Three lower bounds compared for a particle on the 4-sphere

(a) A particle on the unit 4-sphere has H = −∇² + V with V = −6 cos²θ + 16 cos⁴θ (ħ²/2m = 1), where θ is the angle from a pole. E₀ is its lowest energy. Bound E₀ by a solvable potential, by a factorization and by Temple's inequality.
(b) As in (a), with V = −16 cos²θ + 16 cos⁴θ.

Bounds are rounded outwards (lower ones down, upper ones up), and energy variances are rounded up. Gaps, percentages and ratios of misses come from the rounded numbers as printed.

(a) The ground state has no node, so work among functions of θ alone. Here ∇²ψ = ψ″ + 3ψ′ cot θ, with weight sin³θ. With c = cos θ ∈ [−1, 1], V = 16c⁴ − 6c².

Without V, level n is n(n + 3). Since
  V + 9/16 = 16c⁴ − 6c² + 9/16 = 16(c² − 3/16)² ≥ 0
min–max gives E₀ ≥ −9/16.

For real W(θ), integrating ‖ψ′ + Wψ‖² by parts gives H = A†A + U, with A = d/dθ + W and U = V + div W − W², where div W = W′ + 3W cot θ. As A†A ≥ 0, E₀ ≥ inf U, and a number lies under U if the difference can be written with no negative term. With W = (bc³ + ac) sin θ, U = b²c⁸ + (2ab − b²)c⁶ + (a² − 2ab + 7b + 16)c⁴ + (−a² + 5a − 3b − 6)c² − a, and inf U is largest near a = −0.0662 and b = −2.09. For W = (−25c³/12 − c/15) sin θ,
  div W = −175c⁴/12 + 71c²/12 + 1/15 and W² = −625c⁸/144 + 65c⁶/16 + 41c⁴/150 + c²/225
  U = 625c⁸/144 − 65c⁶/16 + 343c⁴/300 − 79c²/900 + 1/15
  U − 1/16 = (625/144)(c⁴ − 117c²/250 + 1/50)² + (11/576)(c² − 47/275)² + 103/55000 ≥ 0
so E₀ ≥ 1/16 > 0.062.

Let E₁ be the next level in this sector. Without V, level n is n(n + 3). Since
  V + 3/5 = 16c⁴ − 6c² + 3/5 = 15(c² − 1/5)² + c⁴ ≥ 0
min–max gives E₁ ≥ 4 − 3/5 = 17/5. If E₁ ≥ ρ, then (H − E₀)(H − ρ) ≥ 0, so a state of mean energy η < ρ and variance σ² gives Temple's bounds η − σ²/(ρ − η) ≤ E₀ ≤ η.

For ψ = 1 − c²/4, Hψ = −4c⁶ + 35c⁴/2 − 17c²/2 + 1/2. Averaging over the normalized measure, ⟨cⁿ⁺²⟩/⟨cⁿ⟩ = (n + 1)/(n + 5) and odd moments vanish, so ⟨c²⟩ = 1/5, ⟨c⁴⟩ = 3/35, ⟨c⁶⟩ = 1/21, ⟨c⁸⟩ = 1/33, ⟨c¹⁰⟩ = 3/143 and ⟨c¹²⟩ = 1/65. Then
  ‖ψ‖² = ⟨c⁴/16 − c²/2 + 1⟩ = 3/560 − 1/10 + 1 = 507/560
  (ψ, Hψ) = ⟨c⁸ − 67c⁶/8 + 157c⁴/8 − 69c²/8 + 1/2⟩ = 1/33 − 67/168 + 471/280 − 69/40 + 1/2 = 39/440
  ‖Hψ‖² = ⟨16c¹² − 140c¹⁰ + 1497c⁸/4 − 603c⁶/2 + 359c⁴/4 − 17c²/2 + 1/4⟩ = 16/65 − 420/143 + 499/44 − 201/14 + 1077/140 − 17/10 + 1/4 = 15/28
so η = (39/440)/(507/560) = 14/143 and σ² = (15/28)/(507/560) − (14/143)² < 0.583. Thus E₀ ≥ 14/143 − 0.583/(17/5 − 14/143) > −0.079.

So 0.062 ≤ E₀ ≤ 0.098, a gap of 5.6% of the zero-point energy (0.639). Numerically (uncertified) E₀ ≈ 0.0764. On the same scale the lower bounds −0.563, 0.062 and −0.079 miss it by 100%, 2.3% and 24%, and the upper by 3.4%. Here the factorization comes 0.1554/0.0144 ≈ 11 times closer than Temple's inequality.

(b) With c = cos θ ∈ [−1, 1], V = 16c⁴ − 16c².

Without V, level n is n(n + 3). Since
  V + 4 = 16c⁴ − 16c² + 4 = 16(c² − 1/2)² ≥ 0
min–max gives E₀ ≥ −4.

With W = (bc³ + ac) sin θ, U = b²c⁸ + (2ab − b²)c⁶ + (a² − 2ab + 7b + 16)c⁴ + (−a² + 5a − 3b − 16)c² − a, and inf U is largest near a = 1.83 and b = −2.36. For W = (7c/4 − 9c³/4) sin θ,
  div W = −63c⁴/4 + 31c²/2 − 7/4 and W² = −81c⁸/16 + 207c⁶/16 − 175c⁴/16 + 49c²/16
  U = 81c⁸/16 − 207c⁶/16 + 179c⁴/16 − 57c²/16 − 7/4
  U + 107/50 = (81/16)(c⁴ − 23c²/18 + 1/4)² + (25/64)(c² − 21/50)² + 3/640 ≥ 0
so E₀ ≥ −107/50 = −2.14.

Without V, level n is n(n + 3). Since
  V + 4 = 16c⁴ − 16c² + 4 = 16(c² − 1/2)² ≥ 0
min–max gives E₁ ≥ 4 − 4 = 0.

For ψ = 1 + c², (H + 2)ψ = 16c⁶ − 4c². Averaging over the normalized measure, ⟨cⁿ⁺²⟩/⟨cⁿ⟩ = (n + 1)/(n + 5) and odd moments vanish, so ⟨c²⟩ = 1/5, ⟨c⁴⟩ = 3/35, ⟨c⁶⟩ = 1/21, ⟨c⁸⟩ = 1/33 and ⟨c¹²⟩ = 1/65. Then
  ‖ψ‖² = ⟨c⁴ + 2c² + 1⟩ = 3/35 + 2/5 + 1 = 52/35
  (ψ, (H + 2)ψ) = ⟨16c⁸ + 16c⁶ − 4c⁴ − 4c²⟩ = 16/33 + 16/21 − 12/35 − 4/5 = 8/77
  ‖(H + 2)ψ‖² = ⟨256c¹² − 128c⁸ + 16c⁴⟩ = 256/65 − 128/33 + 48/35 = 21488/15015
so η = −2 + (8/77)/(52/35) = −276/143 and σ² = (21488/15015)/(52/35) − (10/143)² < 0.959. Thus E₀ ≥ −276/143 − 0.959/(276/143) > −2.427.

So −2.140 ≤ E₀ ≤ −1.930, a gap of 10% of the zero-point energy (2.01). Numerically (uncertified) E₀ ≈ −1.9865. On the same scale the lower bounds −4.000, −2.140 and −2.427 miss it by 100%, 7.6% and 22%, and the upper by 2.8%. Here the factorization comes 0.4405/0.1535 ≈ 2.9 times closer than Temple's inequality.